Two qubits with ZZ coupling, and one mode with transverse coupling

With Pauli matrices X, Y, Z and an untruncated oscillator a, in units of a's quantum,
H = 0.5(Z₁ + Z₂) + Z₁Z₂ + a†a + (0.5X₁ + 0.25X₂)(a + a†).
Bound the ground energy E from below, by sums of squares and by constraints on the ground state's moments.

Bounds are rounded outwards (lower ones down, upper ones up). Gaps and percentages come from the printed numbers, unless stated otherwise.

H is real and commutes with Z₁Z₂(−1)^(a†a). A Ritz state with up to 8 quanta gives E ≤ −1.24464252, which is S ≈ 0.245 below the uncoupled level at −1.000. Dropping the square A†A with A = 0.5X₁ + 0.25X₂ + a leaves −0.3125 + 0.5(Z₁ + Z₂) − 0.25X₁X₂ + Z₁Z₂, so E ≥ −1.5625, a gap of 1.3 S.

Any other squares A†A may be dropped too, if what remains acts on the qubits alone. Letting A combine a, a† and qubit operators of the same symmetry gives −1.2755, closing 90% of that gap. Further terms in A, the best pair first, with the runners-up in brackets:
Z₁Z₂a and Z₁Z₂a†: −1.2484, 99% closed (in their place, the pair with Y₁Y₂a would reach about −1.2512 and that with Z₁a −1.2610).

Pruned and rounded, such a certificate is H = R + Σ Qᵢⱼvᵢ†vⱼ, with Q positive semidefinite and given by its lower triangle:
v = (X₁, iY₁, X₁Z₂, iY₁Z₂, iZ₁Y₂, a, a†, Z₁Z₂a, Z₁Z₂a†),
Q = [0.507; −0.128, 0.051; 0.125, −0.032, 0.032; −0.505, 0.122, −0.125, 0.507; 0.006, −0.04, 0.001, 0.006, 0.084; 0.126, −0.04, 0.031, −0.124, 0.019, 0.037; 0.117, −0.038, 0.029, −0.114, 0.019, 0.033, 0.032; −0.107, −0.098, −0.027, 0.143, 0.269, 0.031, 0.033, 0.899; −0.117, 0.038, −0.029, 0.114, −0.019, −0.033, −0.031, −0.033, 0.032].
Expanding reproduces H's terms with oscillators, here up to adjoints:
X₁a: 0.126 + 0.117 + 0.143 + 0.114 = 0.5
X₂a: 0.269 − 0.019 = 0.25
a†a: 0.037 + 0.032 + 0.899 + 0.032 = 1
iY₁a: 0.04 − 0.038 + 0.027 − 0.029 = 0
X₁Z₂a: −0.098 + 0.038 + 0.031 + 0.029 = 0
iY₁Z₂a: 0.107 − 0.117 + 0.124 − 0.114 = 0
iZ₁Y₂a: −0.019 + 0.019 = 0
a²: 0.033 − 0.033 = 0
Z₁Z₂a²: −0.033 + 0.033 = 0
Z₁Z₂a†a: 2·0.031 − 2·0.031 = 0
What remains is R = −1.245 − 0.006(Z₁ − Z₂) − 0.012(X₁X₂ + Y₁Y₂ + Z₁Z₂), whose lowest eigenvalue gives E ≥ −1.26. This short version closes 95% of the first gap.

Allowing every A that is linear in the oscillator is the same as minimizing ⟨H⟩ over moments of degree 2 with all ⟨A†A⟩ ≥ 0, and gives −1.2484. An eigenstate also has ⟨[H, O]⟩ = 0, which that optimum violates. Of the most violated cases, these four gain most, with shares from unrounded bounds:
[H, X₁a] = −0.5 − 0.25X₁X₂ − X₁a + iY₁a + 2iY₁Z₂a has the mean 0.020. Imposed alone, it closes 6.3% of what is left.
[H, X₂a] = −0.25 − 0.5X₁X₂ − X₂a + iY₂a + 2iZ₁Y₂a has the mean 0.019. Imposed alone, it closes 4.9% of what is left.
[H, iY₁Z₂a] = 0.25Y₁Y₂ − 0.5Z₁Z₂ + 2X₁a + X₁Z₂a − iY₁Z₂a + 0.5(Y₁Y₂a² + Y₁Y₂a†a) − Z₁Z₂a² − Z₁Z₂a†a has the mean 0.020. Imposed alone, it closes 1.4% of what is left.
[H, X₁Z₂a] = −0.5Z₂ − 0.25iX₁Y₂ + 2iY₁a − X₁Z₂a + iY₁Z₂a − 0.5i(X₁Y₂a² + X₁Y₂a†a) has the mean −0.0087. Imposed alone, it closes 1.2% of what is left.
A ground state has ⟨O†[H, O]⟩ ≥ 0 as well, since O cannot lower its energy. One case limits the fourth moment:
O = a²: ⟨X₁a†²a + 0.5X₂a†²a + 2a†²a²⟩ ≤ 0.

In the table O runs over the products whose commutator fits the degree, and ⟨Oᵢ†[H, Oⱼ]⟩ is a positive matrix.
constraints | moments | lower bound | gap/S | time
degree 2: squares | 27 | −1.2484 | 0.015 | 10 ms
and [H, O] | 27 | −1.24521 | 0.0023 | 20 ms
and O†[H, O] | 27 | −1.24499 | 0.0014 | 60 ms
degree 4: squares alone | 65 | −1.2484 | 0.015 | 60 ms
and O†[H, O] for O = a² | 65 | −1.244675 | 1.3e-4 | 40 ms
and [H, O] | 65 | −1.2446484 | 2.4e-5 | 40 ms
and O†[H, O] | 65 | −1.24464254* | 8.2e-8 | 0.1 s
*Proved, but the solver was too inaccurate to tell whether these constraints give more.
Squares of degree 4 alone gain nothing, as their quartic terms cannot cancel. The solver's residuals are bounded with the ground state's ‖aᵏψ‖ ≤ 0.75ᵏ, which follows from taking those powers for O. Maximizing ⟨H⟩ under the last row's constraints gives E ≤ −1.2446425 with no trial state.

With ⟨H⟩ held below the Ritz bound, the sixth row encloses these moments of the equal mixture of ground states:
moment | first row's optimum (uncertified) | proved
⟨Z₁⟩ | 0.132 | [0.1377, 0.1379]
⟨Z₂⟩ | −0.261 | [−0.2644, −0.2643]
⟨Z₁Z₂⟩ | −0.786 | [−0.7916, −0.7915]
⟨X₁a⟩ | −0.399 | [−0.3831, −0.3829]
⟨X₂a⟩ | −0.371 | [−0.3552, −0.3551]
⟨a²⟩ | 0.292 | [0.2802, 0.2804]
⟨a†a⟩ | 0.186 | [0.1707, 0.1709]